Two electrons in Li₄¹⁰⁺, with neighbouring nuclei 0.4 bohr apart

Nuclei of charges 3, 3, 3 and 3 are fixed with the last three 0.4 bohr from the first, along x, −x and y. In atomic units and in the continuum, an electron has h = −∇²/2 − Σ Zₖ/rₖ. Bound the lowest level E of H = h₁ + h₂ + 1/r₁₂.

Final and intermediate bounds are rounded outwards (lower ones down, upper ones up). Gaps come from the printed bounds.

1. The united atom. Sharing the kinetic energy and the repulsion as 1/4, 1/4, 1/4, 1/4 makes H an average of ions of charge 12. Their bare ground state has ⟨r₁₂⟩ = 35/192, so Bazley's projection gives E ≥ −144 + min(192/35, 54) = −4848/35 ≥ −138.52.

2. The two lowest levels e₁ and e₂ of h. With K = (κ² − ∇²)/2, each 1/rₖ is K/κ on e^(−κrₖ) and at most K/(2κ) on its K-orthogonal complement (Coulomb Sturmians). In K's inner product their normalized overlap is S = (1 + κd)e^(−κd) at distance d. So h's nth level is at least −κ²/2 if Σ Zₖ + λₙ ≤ 2κ, where λₙ is the nth largest eigenvalue of SₖₗZₗ.
At κ = 8.02, S is at most 0.1702 (d = 0.4), 0.0593 (d = 0.4√2) and 0.0122 (d = 0.8), and λ₁ is at most the largest row sum with the weights 1, 0.65, 0.65, 0.72:
nucleus 1: 3 + 6.06·0.1702 ≤ 4.032
nuclei 2 and 3: 3 + (3·0.1702 + 2.16·0.0593 + 1.95·0.0122)/0.65 ≤ 4.020
nucleus 4: 3 + (3·0.1702 + 3.9·0.0593)/0.72 ≤ 4.031
As 12 + 4.032 ≤ 2·8.02, e₁ ≥ −8.02²/2 ≥ −32.17.
At κ = 7.66, S, rounded up by less than 0.001, is 0.190, 0.071 and 0.016, and by interlacing λ₂ is at most the largest absolute row sum after subtracting 0.189 from every S:
nucleus 1: 3·0.811 + 9·0.001 = 2.442
nuclei 2 and 3: 3·0.811 + 3·0.001 + 3·0.119 + 3·0.174 = 3.315
nucleus 4: 3·0.811 + 3·0.001 + 6·0.119 = 3.15
As 12 + 3.315 ≤ 2·7.66, e₂ ≥ −29.34. Without repulsion, E ≥ −2·32.17 = −64.34.

3. Projecting on the unknown orbital. With Δ = e₂ − e₁, the dipole sum rule limits each coordinate's variance in h's ground state to 1/(2Δ), so ⟨r₁₂⟩ ≤ √(3/Δ) for two electrons in it. Bazley's bound 2e₁ + min(√(Δ/3), Δ) rises with both levels, so their lower bounds may stand in.
E ≥ −2·32.17 + min(√(2.83/3), 2.83) ≥ −63.37.

4. A trial state. Put both electrons in (1 + s)e^(−s) at the centre of charge, with s = 6r. Its kinetic energy is (3/14)·6², its self-repulsion is (5373/12544)·6, and its potential is 6·v(s), with v = 1/s − (1/s + 19/14 + 5s/7 + s²/7)e^(−2s).
Charge 3 at distance 0.1: s = 0.6 and v ≥ 0.61133.
Charge 3 at distance 0.3: s = 1.8 and v ≥ 0.45551.
Charge 6 at distance 0.4√(17/16): s ≤ 2.4739 and v ≥ 0.37296.
So E ≤ (3/7)·6² − 12·(3·0.61133 + 3·0.45551 + 6·0.37296) + (5373/12544)·6 ≤ −47.26.

Result: −63.37 ≤ E ≤ −47.26. Relative to the trial state's total binding, 47.26, the gaps are 193% (united atom), 36.1% (no repulsion) and 34.1% (sum rule). A Gaussian basis gives e₁ ≈ −25.80 and e₂ ≈ −17.08 (uncertified), with which step 3 would give −49.90.

Second case. Nuclei of charges 3, 3, 3 and 3 are fixed with the last three 0.6 bohr from the first, along x, −x and y.

1. The united atom. As in the last case.

2. The two lowest levels e₁ and e₂ of h.
At κ = 7.66, S is at most 0.0565 (d = 0.6), 0.0113 (d = 0.6√2) and 0.0011 (d = 1.2), and λ₁ is at most the largest row sum with the weights 1, 0.61, 0.61, 0.66:
nucleus 1: 3 + 5.64·0.0565 ≤ 3.319
nuclei 2 and 3: 3 + (3·0.0565 + 1.98·0.0113 + 1.83·0.0011)/0.61 ≤ 3.318
nucleus 4: 3 + (3·0.0565 + 3.66·0.0113)/0.66 ≤ 3.320
As 12 + 3.320 ≤ 2·7.66, e₁ ≥ −7.66²/2 ≥ −29.34.
At κ = 7.54, S, rounded up by less than 0.001, is 0.060, 0.013 and 0.002, and by interlacing λ₂ is at most the largest absolute row sum after removing nucleus 1:
nuclei 2 and 3: 3 + 3·0.013 + 3·0.002 = 3.045
nucleus 4: 3 + 6·0.013 = 3.078
As 12 + 3.078 ≤ 2·7.54, e₂ ≥ −28.43. Without repulsion, E ≥ −2·29.34 = −58.68.

3. Projecting on the unknown orbital.
E ≥ −2·29.34 + min(√(0.91/3), 0.91) ≥ −58.13.

4. A trial state. Put both electrons in (1 + s)e^(−s) at the centre of charge, with s = 4.9r. Its kinetic energy is (3/14)·4.9², its self-repulsion is (5373/12544)·4.9, and its potential is 4.9·v(s), with v = 1/s − (1/s + 19/14 + 5s/7 + s²/7)e^(−2s).
Charge 3 at distance 0.15: s = 0.735 and v ≥ 0.59722.
Charge 3 at distance 0.45: s = 2.205 and v ≥ 0.40391.
Charge 6 at distance 0.6√(17/16): s ≤ 3.0305 and v ≥ 0.31793.
So E ≤ (3/7)·4.9² − 9.8·(3·0.59722 + 3·0.40391 + 6·0.31793) + (5373/12544)·4.9 ≤ −35.73.

Result: −58.13 ≤ E ≤ −35.73. Relative to the trial state's total binding, 35.73, the gaps are 288% (united atom), 64.2% (no repulsion) and 62.7% (sum rule). A Gaussian basis gives e₁ ≈ −19.76 and e₂ ≈ −14.62 (uncertified), with which step 3 would give −38.21.